Four estimates tested against bounds for Rydberg atoms with blockade on a triangle with a tail

The bonds ⟨ij⟩ are 1–2, 1–3, 2–3, 3–4. Each atom is 0 or 1 (excited, at energy δ), and bonded atoms are never both excited. Each allowed flip has amplitude −g. On which side of the lowest eigenvalue E₀ do the usual estimates from three moments of a state φ fall?
  (a) g = 1; δ = −1; φ is built from a configuration of lowest energy
  (b) g = 1; δ = −4; φ is built from a configuration of lowest energy
  (c) g = 1; δ = −2; φ is built from a configuration of lowest energy

Bounds are rounded outwards (lower ones down, upper ones up), while estimates and Ritz values are rounded to the nearest. Percentages come from the rounded numbers as printed.

(a) No off-diagonal element is positive, so by Perron–Frobenius some ground state is nonnegative and has every symmetry. Up to the site permutation (1 2), the amplitudes (with their weights) are ψ₁ on 0000 (1), ψ₂ on 1000 (2), ψ₃ on 0010 (1), ψ₄ on 0001 (1), ψ₅ on 1001 (2). The weight w counts the configurations that share an amplitude. H is symmetric for the squared norm Σ wψ², and ⟨H⟩ = Σ wψ(Hψ)/Σ wψ². On the amplitudes, H acts as
  (Hψ)₁ = −2ψ₂ − ψ₃ − ψ₄
  (Hψ)₂ = −ψ₁ − ψ₂ − ψ₅
  (Hψ)₃ = −ψ₁ − ψ₃
  (Hψ)₄ = −ψ₁ − ψ₄ − 2ψ₅
  (Hψ)₅ = −ψ₂ − ψ₄ − 2ψ₅

φ = (0, 0, 0, 0, 1) has Hφ = (0, −1, 0, −2, −2) and H²φ = (4, 3, 0, 6, 7). Its means of H, H² and H³ are −4/2, 14/2, −46/2, so its energy is η = −2, with variance σ² = 3 and third central moment κ = 3. In the span of φ and Hφ, the Ritz values are η + y ± √(y² + σ²) with y = κ/(2σ²), here −3/2 ± √(1/4 + 3) ≈ −3.303, 0.303, and φ's squared overlap with the lower state is p = [1 + y/√(y² + σ²)]/2 ≈ 0.639.

For any positive ψ, the lowest level is a weighted average of the entry-by-entry ratios Hψ/ψ, as the overlap of ψ with that nonnegative ground state shows. So the least ratio is a lower bound (Barta), while ⟨H⟩ is an upper bound. ψ = (30, 27, 12, 43, 42) gives Hψ = (−109, −99, −42, −157, −154), with ratios of about −3.63, −3.67, −3.5, −3.65, −3.67. The least gives E₀ ≥ −11/3 ≥ −3.6667, and ⟨H⟩ = (−3270 − 5346 − 504 − 6751 − 12936)/(900 + 1458 + 144 + 1849 + 3528) ≤ −3.6561.

Hence −3.6667 ≤ E₀ ≤ −3.6561, a gap of 0.64% of the trial energy's depth below the best unsymmetrized configuration (at −2). Numerically (uncertified) E₀ ≈ −3.6564, so the lower bound has 97% of the slack.

Set against that enclosure, the estimates from φ (with the Ritz values and p unrounded) are
  Weinstein, η − σ: −3.732, below E₀
  Temple, η − σ²/(β − η) with the upper Ritz value for β: −3.303, above E₀
  Davidson, which multiplies the lower Ritz value's gain on η by 2 − p: −3.774, below E₀
  connected moments, η − σ⁴/κ: −5.000, below E₀
Temple's formula has returned the lower Ritz value, an upper bound: it needs a β that is at most the second level.

(b) Now
  (Hψ)₁ = −2ψ₂ − ψ₃ − ψ₄
  (Hψ)₂ = −ψ₁ − 4ψ₂ − ψ₅
  (Hψ)₃ = −ψ₁ − 4ψ₃
  (Hψ)₄ = −ψ₁ − 4ψ₄ − 2ψ₅
  (Hψ)₅ = −ψ₂ − ψ₄ − 8ψ₅

φ = (0, 0, 0, 0, 1) has Hφ = (0, −1, 0, −2, −8) and H²φ = (4, 12, 0, 24, 67). Its means of H, H² and H³ are −16/2, 134/2, −1144/2, so η = −8, with σ² = 3 and κ = 12. The Ritz values are −6 ± √(4 + 3) ≈ −8.646, −3.354, and p ≈ 0.878.

ψ = (4, 8, 1, 15, 33) gives Hψ = (−32, −69, −8, −130, −287), with ratios of about −8, −8.625, −8, −8.67, −8.70. The least gives E₀ ≥ −287/33 ≥ −8.6970, and ⟨H⟩ = (−128 − 1104 − 8 − 1950 − 18942)/(16 + 128 + 1 + 225 + 2178) = −5533/637 ≤ −8.6860.

Hence −8.6970 ≤ E₀ ≤ −8.6860, a gap of 1.6% of the trial energy's depth below the best unsymmetrized configuration (at −8). Numerically E₀ ≈ −8.6866, so the lower bound has 95% of the slack.

Set against that enclosure, the estimates from φ (with the Ritz values and p unrounded) are
  Weinstein: −9.732, below E₀
  Temple: −8.646, above E₀
  Davidson: −8.725, below E₀
  connected moments: −8.750, below E₀

(c) Now
  (Hψ)₁ = −2ψ₂ − ψ₃ − ψ₄
  (Hψ)₂ = −ψ₁ − 2ψ₂ − ψ₅
  (Hψ)₃ = −ψ₁ − 2ψ₃
  (Hψ)₄ = −ψ₁ − 2ψ₄ − 2ψ₅
  (Hψ)₅ = −ψ₂ − ψ₄ − 4ψ₅

φ = (0, 0, 0, 0, 1) has Hφ = (0, −1, 0, −2, −4) and H²φ = (4, 6, 0, 12, 19). Its means of H, H² and H³ are −8/2, 38/2, −188/2, so η = −4, with σ² = 3 and κ = 6. The Ritz values are −3 ± √(1 + 3) ≈ −5.000, −1.000, and p ≈ 0.750.

ψ = (14, 18, 5, 31, 42) gives Hψ = (−72, −92, −24, −160, −217), with ratios of about −5.14, −5.11, −4.8, −5.16, −5.17. The least gives E₀ ≥ −31/6 ≥ −5.1667, and ⟨H⟩ = (−1008 − 3312 − 120 − 4960 − 18228)/(196 + 648 + 25 + 961 + 3528) ≤ −5.1564.

Hence −5.1667 ≤ E₀ ≤ −5.1564, a gap of 0.89% of the trial energy's depth below the best unsymmetrized configuration (at −4). Numerically E₀ ≈ −5.1567, so the lower bound has 97% of the slack.

Set against that enclosure, the estimates from φ (with the Ritz values and p unrounded) are
  Weinstein: −5.732, below E₀
  Temple: −5.000, above E₀
  Davidson: −5.250, below E₀
  connected moments: −5.500, below E₀